A sum of squares for an Ising model with transverse fields on some sites on a graph of five sites and five bonds

Each site has a spin ½ with Pauli matrices X, Y, Z, and a string is a product of these. Enclose the lowest eigenvalue E₀ of
  (a) H = −2Z₁Z₂ − 2Z₁Z₃ − 2Z₂Z₄ − 2Z₃Z₄ − 3Z₄Z₅ − 2X₄
  (b) H = 3Z₁Z₂ + 3Z₁Z₃ + 2Z₂Z₄ + 2Z₃Z₄ + 4Z₄Z₅ − 2X₁ − 2X₃ − 2X₅
  (c) H = 2Z₁Z₂ − 2Z₁Z₃ − 2Z₂Z₄ − 3Z₃Z₄ − 3Z₄Z₅ − 2X₄

Bounds are rounded outwards (lower ones down, upper ones up). Unless stated otherwise, percentages come from the rounded numbers as printed.

(a) Giving each term its own lowest eigenvalue, E₀ ≥ −13. The aim is to write the energy as a constant plus squares A†A, whose means cannot be negative. H is unchanged by the site permutation (2 3). Average the ground state over the group that this generates, and write ≃ between operators that then have equal means. Then H ≃ −4Z₁Z₂ − 4Z₂Z₄ − 3Z₄Z₅ − 2X₄. In A†A, two strings with real coefficients leave a cross term only if they commute, and a relative factor i reverses that. Take
  A₁ = 3 − 8Z₄Z₅ + 2iY₄Z₅ + 4Z₃Z₅
    A₁†A₁ = 93 − 48Z₄Z₅ + 24Z₃Z₅ − 32X₄ − 64Z₃Z₄ ≃ 93 − 48Z₄Z₅ + 24Z₂Z₅ − 32X₄ − 64Z₂Z₄
Let W = A₁†A₁, and compare it with the energy term by term:
operator | coefficient in W | in 16H
Z₁Z₂ | 0 | −64
Z₂Z₄ | −64 | −64
Z₄Z₅ | −48 | −48
X₄ | −32 | −32
Z₂Z₅ | 24 | 0
1 | 93 | 0
So 16H ≃ W − 93 − 64Z₁Z₂ − 24Z₂Z₅. As ⟨W⟩ ≥ 0 and no string's mean exceeds 1 in size, E₀ ≥ (−93 − 64 − 24)/16 = −181/16 = −11.3125.

For an upper bound, take these blocks side by side (unnormalized, with Z = 1 on ↑):
  |↓↓⟩ on sites 1 and 3, with ⟨Z₁⟩ = ⟨Z₃⟩ = −1, ⟨Z₁Z₃⟩ = 1
  |↓↑↓⟩ + 7|↓↓↓⟩ on sites 2, 4 and 5, with ⟨Z₂⟩ = −1, ⟨X₄⟩ = 7/25, ⟨Z₄⟩ = −24/25, ⟨Z₂Z₄⟩ = ⟨Z₄Z₅⟩ = 24/25
A term's mean is the product of its parts' means in the blocks. This gives ⟨H⟩ = −2·(−1)·(−1) − 2 − 2·(24/25) − 2·(−1)·(−24/25) − 3·(24/25) − 2·(7/25) = −11.28.

Hence −11.3125 ≤ E₀ ≤ −11.28, a gap of 0.29% of the trial energy's depth below the spectrum's mean (at 0). Numerically (uncertified) E₀ ≈ −11.2801, so the lower bound has over 99% of the slack.

(b) Term by term, E₀ ≥ −20. Take
  A₁ = 7 + 5Z₁Z₂ − 3X₁ + 2iZ₁Y₃ − 2iY₃Z₄ − 2Z₁Z₄
    A₁†A₁ = 95 + 70Z₁Z₂ − 42X₁ − 36Z₁Z₄ − 20Z₂Z₄ − 12Y₁Y₃
  A₂ = 5 + 3Z₁Z₃ + 2Z₃Z₄ − 2X₃ − iY₁Z₃
    A₂†A₂ = 43 + 30Z₁Z₃ + 20Z₃Z₄ − 20X₃ + 12Z₁Z₄ − 6X₁ + 4Y₁Y₃
  A₃ = 2 + 2Z₄Z₅ − X₅
    A₃² = 9 + 8Z₄Z₅ − 4X₅
Let W = A₁†A₁ + 3A₂†A₂ + 15A₃²:
operator | in W | in 30H
Z₁Z₂ | 70 | 90
Z₁Z₃ | 3·30 = 90 | 90
Z₂Z₄ | −20 | 60
Z₃Z₄ | 3·20 = 60 | 60
Z₄Z₅ | 15·8 = 120 | 120
X₁ | −42 + 3·(−6) = −60 | −60
X₃ | 3·(−20) = −60 | −60
X₅ | 15·(−4) = −60 | −60
Z₁Z₄ | −36 + 3·12 = 0 | 0
Y₁Y₃ | −12 + 3·4 = 0 | 0
1 | 95 + 3·43 + 15·9 = 359 | 0
So 30H = W − 359 + 20Z₁Z₂ + 80Z₂Z₄. Thus E₀ ≥ (−359 − 20 − 80)/30 = −153/10 = −15.3.

For an upper bound, take these blocks side by side:
  6|↑↓⟩ + |↓↓⟩ on sites 1 and 2, with ⟨X₁⟩ = 12/37, ⟨Z₁⟩ = 35/37, ⟨Z₂⟩ = −1, ⟨Z₁Z₂⟩ = −35/37
  |↑⟩ + 5|↓⟩ on site 3, with ⟨X₃⟩ = 5/13, ⟨Z₃⟩ = −12/13
  |↑↑⟩ + 4|↑↓⟩ on sites 4 and 5, with ⟨Z₄⟩ = 1, ⟨X₅⟩ = 8/17, ⟨Z₄Z₅⟩ = −15/17
This gives ⟨H⟩ = 3·(−35/37) + 3·(35/37)·(−12/13) + 2·(−1) + 2·(−12/13) + 4·(−15/17) − 2·(12/37) − 2·(5/13) − 2·(8/17) ≤ −15.1920.

Hence −15.3 ≤ E₀ ≤ −15.1920, a gap of 0.71% of the trial energy's depth below the spectrum's mean (at 0). Numerically E₀ ≈ −15.2059, so the lower bound has 87% of the slack. Of the unrounded lower bound's slack in the ground state, in shares rounded to add up, the squares in turn hold 18%, 9%, 30%, and the leftover terms 43%.

(c) Term by term, E₀ ≥ −14. Take
  A₁ = 3 + 2Z₁Z₂ − 2Z₁Z₃ − Z₂Z₅ − Z₃Z₅
    A₁² = 19 + 12Z₁Z₂ − 12Z₁Z₃ − 6Z₂Z₅ − 6Z₃Z₅ − 6Z₂Z₃
  A₂ = 2 − 6Z₂Z₄ + 2iZ₂Y₄ + 3Z₂Z₃ + 3Z₂Z₅
    A₂†A₂ = 62 − 24Z₂Z₄ + 12Z₂Z₃ + 12Z₂Z₅ − 24X₄ − 36Z₃Z₄ − 36Z₄Z₅ + 18Z₃Z₅
Let W = 2A₁² + A₂†A₂:
operator | in W | in 12H
Z₁Z₂ | 2·12 = 24 | 24
Z₁Z₃ | 2·(−12) = −24 | −24
Z₂Z₄ | −24 | −24
Z₃Z₄ | −36 | −36
Z₄Z₅ | −36 | −36
X₄ | −24 | −24
Z₂Z₅ | 2·(−6) + 12 = 0 | 0
Z₃Z₅ | 2·(−6) + 18 = 6 | 0
Z₂Z₃ | 2·(−6) + 12 = 0 | 0
1 | 2·19 + 62 = 100 | 0
So 12H = W − 100 − 6Z₃Z₅. Thus E₀ ≥ (−100 − 6)/12 = −53/6 ≥ −8.8334.

For an upper bound, take these blocks side by side:
  |↑↓⟩ on sites 1 and 2, with ⟨Z₁⟩ = 1, ⟨Z₂⟩ = ⟨Z₁Z₂⟩ = −1
  4|↑↑↑⟩ + |↑↓↑⟩ on sites 3, 4 and 5, with ⟨Z₃⟩ = 1, ⟨X₄⟩ = 8/17, ⟨Z₄⟩ = ⟨Z₃Z₄⟩ = ⟨Z₄Z₅⟩ = 15/17
This gives ⟨H⟩ = 2·(−1) − 2 − 2·(−1)·(15/17) − 3·(15/17) − 3·(15/17) − 2·(8/17) = −144/17 ≤ −8.4705.

Hence −8.8334 ≤ E₀ ≤ −8.4705, a gap of 4.3% of the trial energy's depth below the spectrum's mean (at 0). Numerically E₀ ≈ −8.4721, so the lower bound has over 99% of the slack. The squares hold 46%, 54%, and the leftover terms 0%.